A waveguide of width 3 with two bulges

x | 0 | 2 | 8 | 14 | 17 | 21 | 22 | 25
ceiling | 3 | 5 | 5 | 6 | 3 | 5 | 2 | 3
floor | 0 | 0 | 0 | 0 | 0 | 0 | 0 | 0

Two hard walls run straight between these heights, and level beyond them. Bound the eigenvalues λₙ of −∇² below the continuum.

Bounds are rounded outwards (lower ones down, upper ones up), and all levels with the potential V are rounded down. Gaps and percentages come from the printed numbers.

The continuum's edge is π²/9 = 1.096623. A cross-section of width w costs at least V = π²/w², so the lowest level of −f″ + Vf is a lower bound. Trial states f(x) times the local transverse ground state instead see W = V + (π²(a² + ab + b²)/3 + (a − b)²/4)/w², where a and b are the floor's and ceiling's slopes. So every level of −f″ + Wf is an upper bound (Born–Huang).

x | w | a, b | Ww²
0 to 2 | 3 to 5 | 0, 1 | 4π²/3 + 1/4 = 13.41
2 to 8 | 5 | 0, 0 | π² = 9.870
8 to 14 | 5 to 6 | 0, 1/6 | 109π²/108 + 1/144 = 9.968
14 to 17 | 6 to 3 | 0, −1 | 4π²/3 + 1/4 = 13.41
17 to 21 | 3 to 5 | 0, 1/2 | 13π²/12 + 1/16 = 10.75
21 to 22 | 5 to 2 | 0, −3 | 4π² + 9/4 = 41.73
22 to 25 | 2 to 3 | 0, 1/3 | 28π²/27 + 1/36 = 10.26

At the energy edge − κ², the solution that decays on the left starts with f′/f = κ. By Sturm, a level lies lower exactly if f has a node or ends with f′/f < −κ. In unit steps, integrate with each step's least V at κ = 0.86, and with its largest W at κ = 0.82. The integration carries unrounded values.

to x | w there | least V | f′/f | largest W | f′/f
1 | 4 | 0.617 | 0.613 | 1.490 | 1.003
2 | 5 | 0.395 | 0.405 | 0.838 | 0.726
3 | 5 | 0.395 | 0.316 | 0.395 | 0.402
4 | 5 | 0.395 | 0.269 | 0.395 | 0.265
5 | 5 | 0.395 | 0.242 | 0.395 | 0.185
6 | 5 | 0.395 | 0.226 | 0.395 | 0.131
7 | 5 | 0.395 | 0.215 | 0.395 | 0.090
8 | 5 | 0.395 | 0.208 | 0.395 | 0.055
9 | 31/6 | 0.370 | 0.183 | 0.399 | 0.028
10 | 16/3 | 0.347 | 0.146 | 0.373 | −0.023
11 | 11/2 | 0.326 | 0.100 | 0.350 | −0.102
12 | 17/3 | 0.307 | 0.045 | 0.330 | −0.223
13 | 35/6 | 0.290 | −0.022 | 0.310 | −0.444
14 | 6 | 0.274 | −0.110 | 0.293 | −1.085
15 | 5 | 0.274 | −0.220 | 0.536 | node
16 | 4 | 0.395 | −0.234 | 0.838 | –
17 | 3 | 0.617 | 0.007 | 1.490 | –
18 | 7/2 | 0.806 | 0.396 | 1.195 | –
19 | 4 | 0.617 | 0.466 | 0.878 | –
20 | 9/2 | 0.487 | 0.408 | 0.672 | –
21 | 5 | 0.395 | 0.318 | 0.531 | –
22 | 2 | 0.395 | 0.270 | 10.432 | –
23 | 7/3 | 1.813 | 1.077 | 2.566 | –
24 | 8/3 | 1.388 | 1.023 | 1.885 | –
25 | 3 | 1.097 | 0.887 | 1.443 | –

The first ends above −0.86 with no node, so no level is below 0.3570. The second has a node, so λ₁ ≤ 0.4243. These and finer steps give these levels, where with V only the first is a bound:

step | levels with V | with W
1 | 0.3689, 0.4740, 0.6026, 0.6968, 0.8258, 1.0260 | 0.4112, 0.5324, 0.7382, 0.9917
1/4 | 0.3806, 0.4868, 0.6359, 0.7633, 0.8680, 1.0755 | 0.4008, 0.5176, 0.7059, 0.9280, 1.0249
1/32 | 0.3840, 0.4908, 0.6454, 0.7870, 0.8830, 1.08883 | 0.3979, 0.5138, 0.6972, 0.9084, 0.9994

Cutting off a lead 1.5 widths down with a Robin wall of coefficient κ leaves a tail that costs at least its threshold minus κ². So λₙ is at least the smaller of that and the cut region's n-th level, which finite elements bound by Lehmann–Goerisch. The same functions, with tails that decay at the rate κ, give upper bounds. Binding is the edge minus the upper bound.

n | κ | lower | upper | binding/edge | gap/binding
1 | 0.8379 | 0.394288 | 0.394289 | 64.0% | 0.00014%
2 | 0.7674 | 0.507589 | 0.507590 | 53.7% | 0.00017%
3 | 0.6432 | 0.682807 | 0.682809 | 37.7% | 0.00048%
4 | 0.4795 | 0.866565 | 0.866582 | 21.0% | 0.0074%
5 | 0.3794 | 0.952622 | 0.952628 | 13.1% | 0.0042%

Neumann cuts at x = 0 and 25 leave level 6 at or above 1.131, so exactly five levels lie below the edge. Of the binding energies of the first five, in steps of 1/32, V gives 101%, 103%, 109%, 135% and 148%, and W gives 99%, 99%, 97%, 82% and 68%. The stepped V also has one spurious level.